Testing six moments of five fermion modes

The c are fermion operators, and n = c†c. Does any state have these means?
  (a) ⟨n₁n₄⟩ = 0.2, ⟨n₂n₃⟩ = 0.65, ⟨n₂n₅⟩ = 0.6, ⟨n₂c†₃c₅⟩ = 0.3, ⟨c†₁c†₄c₃c₂⟩ = −0.1, ⟨c†₁c†₄c₅c₂⟩ = 0.3
  (b) ⟨n₁n₄⟩ = 0.14, ⟨n₂n₃⟩ = 0.92, ⟨n₂n₅⟩ = 0.32, ⟨n₂c†₃c₅⟩ = 0.44, ⟨c†₁c†₄c₃c₂⟩ = −0.12, ⟨c†₁c†₄c₅c₂⟩ = −0.2
  (c) ⟨n₁n₄⟩ = 0.18, ⟨n₂n₃⟩ = 0.2, ⟨n₂n₅⟩ = 0.36, ⟨n₂c†₃c₅⟩ = 0.06, ⟨c†₁c†₄c₃c₂⟩ = 0.18, ⟨c†₁c†₄c₅c₂⟩ = −0.12
  (d) ⟨n₁n₄⟩ = 0.16, ⟨n₂n₃⟩ = 0.14, ⟨n₂n₅⟩ = 0.36, ⟨n₂c†₃c₅⟩ = −0.08, ⟨c†₁c†₄c₃c₂⟩ = 0.08, ⟨c†₁c†₄c₅c₂⟩ = 0.24

(a) For A = x₁·c₄c₁ + x₂·c₃c₂ + x₃·c₅c₂ with real x, every state has ⟨A†A⟩ = xᵀMx ≥ 0 (the D condition). Here Mᵢⱼ is the real part of ⟨Oᵢ†Oⱼ⟩, for the operators O in A. The given means are real, so the adjoint of each operator has the same mean:
  M₁₁ = ⟨n₁n₄⟩; M₁₂ = ⟨c†₁c†₄c₃c₂⟩; M₁₃ = ⟨c†₁c†₄c₅c₂⟩
  M₂₂ = ⟨n₂n₃⟩; M₂₃ = ⟨n₂c†₃c₅⟩
  M₃₃ = ⟨n₂n₅⟩
With the given numbers, M = [[0.2, −0.1, 0.3], [−0.1, 0.65, 0.3], [0.3, 0.3, 0.6]]. No principal 2 × 2 minor is negative. Completing squares,
  20xᵀMx = (2x₁ − x₂ + 3x₃)² + 3(3x₂ + x₃)² − 15x₂².

The squared forms are independent, so a negative coefficient makes xᵀMx negative for some x, and no state has these means. For example, A = 2c₄c₁ + c₃c₂ − c₅c₂ demands 4⟨n₁n₄⟩ + ⟨n₂n₃⟩ + ⟨n₂n₅⟩ − 2⟨n₂c†₃c₅⟩ + 4⟨c†₁c†₄c₃c₂⟩ − 4⟨c†₁c†₄c₅c₂⟩ ≥ 0, but 4·0.2 + 0.65 + 0.6 − 2·0.3 + 4·(−0.1) − 4·0.3 = −0.15.

(b) With the given numbers, M = [[0.14, −0.12, −0.2], [−0.12, 0.92, 0.44], [−0.2, 0.44, 0.32]]. Completing squares,
  50xᵀMx = (1/7)(7x₁ − 6x₂ − 10x₃)² + (1/21)(47x₂ + 6x₃)² − (193/3)x₂².

No state has these means: A = 2c₄c₁ − c₃c₂ + 2c₅c₂ demands 4⟨n₁n₄⟩ + ⟨n₂n₃⟩ + 4⟨n₂n₅⟩ − 4⟨n₂c†₃c₅⟩ − 4⟨c†₁c†₄c₃c₂⟩ + 8⟨c†₁c†₄c₅c₂⟩ ≥ 0, but 4·0.14 + 0.92 + 4·0.32 − 4·0.44 − 4·(−0.12) + 8·(−0.2) = −0.12.

(c) With the given numbers, M = [[0.18, 0.18, −0.12], [0.18, 0.2, 0.06], [−0.12, 0.06, 0.36]]. Completing squares,
  50xᵀMx = (3x₁ + 3x₂ − 2x₃)² + (x₂ + 9x₃)² − 67x₃².

No state has these means: A = 2c₄c₁ − c₃c₂ + c₅c₂ demands 4⟨n₁n₄⟩ + ⟨n₂n₃⟩ + ⟨n₂n₅⟩ − 2⟨n₂c†₃c₅⟩ − 4⟨c†₁c†₄c₃c₂⟩ + 4⟨c†₁c†₄c₅c₂⟩ ≥ 0, but 4·0.18 + 0.2 + 0.36 − 2·0.06 − 4·0.18 + 4·(−0.12) = −0.04.

(d) With the given numbers, M = [[0.16, 0.08, 0.24], [0.08, 0.14, −0.08], [0.24, −0.08, 0.36]]. Completing squares,
  50xᵀMx = 2(2x₁ + x₂ + 3x₃)² + 5(x₂ − 2x₃)² − 20x₃².

No state has these means: A = c₄c₁ − c₃c₂ − c₅c₂ demands ⟨n₁n₄⟩ + ⟨n₂n₃⟩ + ⟨n₂n₅⟩ + 2⟨n₂c†₃c₅⟩ − 2⟨c†₁c†₄c₃c₂⟩ − 2⟨c†₁c†₄c₅c₂⟩ ≥ 0, but 0.16 + 0.14 + 0.36 + 2·(−0.08) − 2·0.08 − 2·0.24 = −0.14.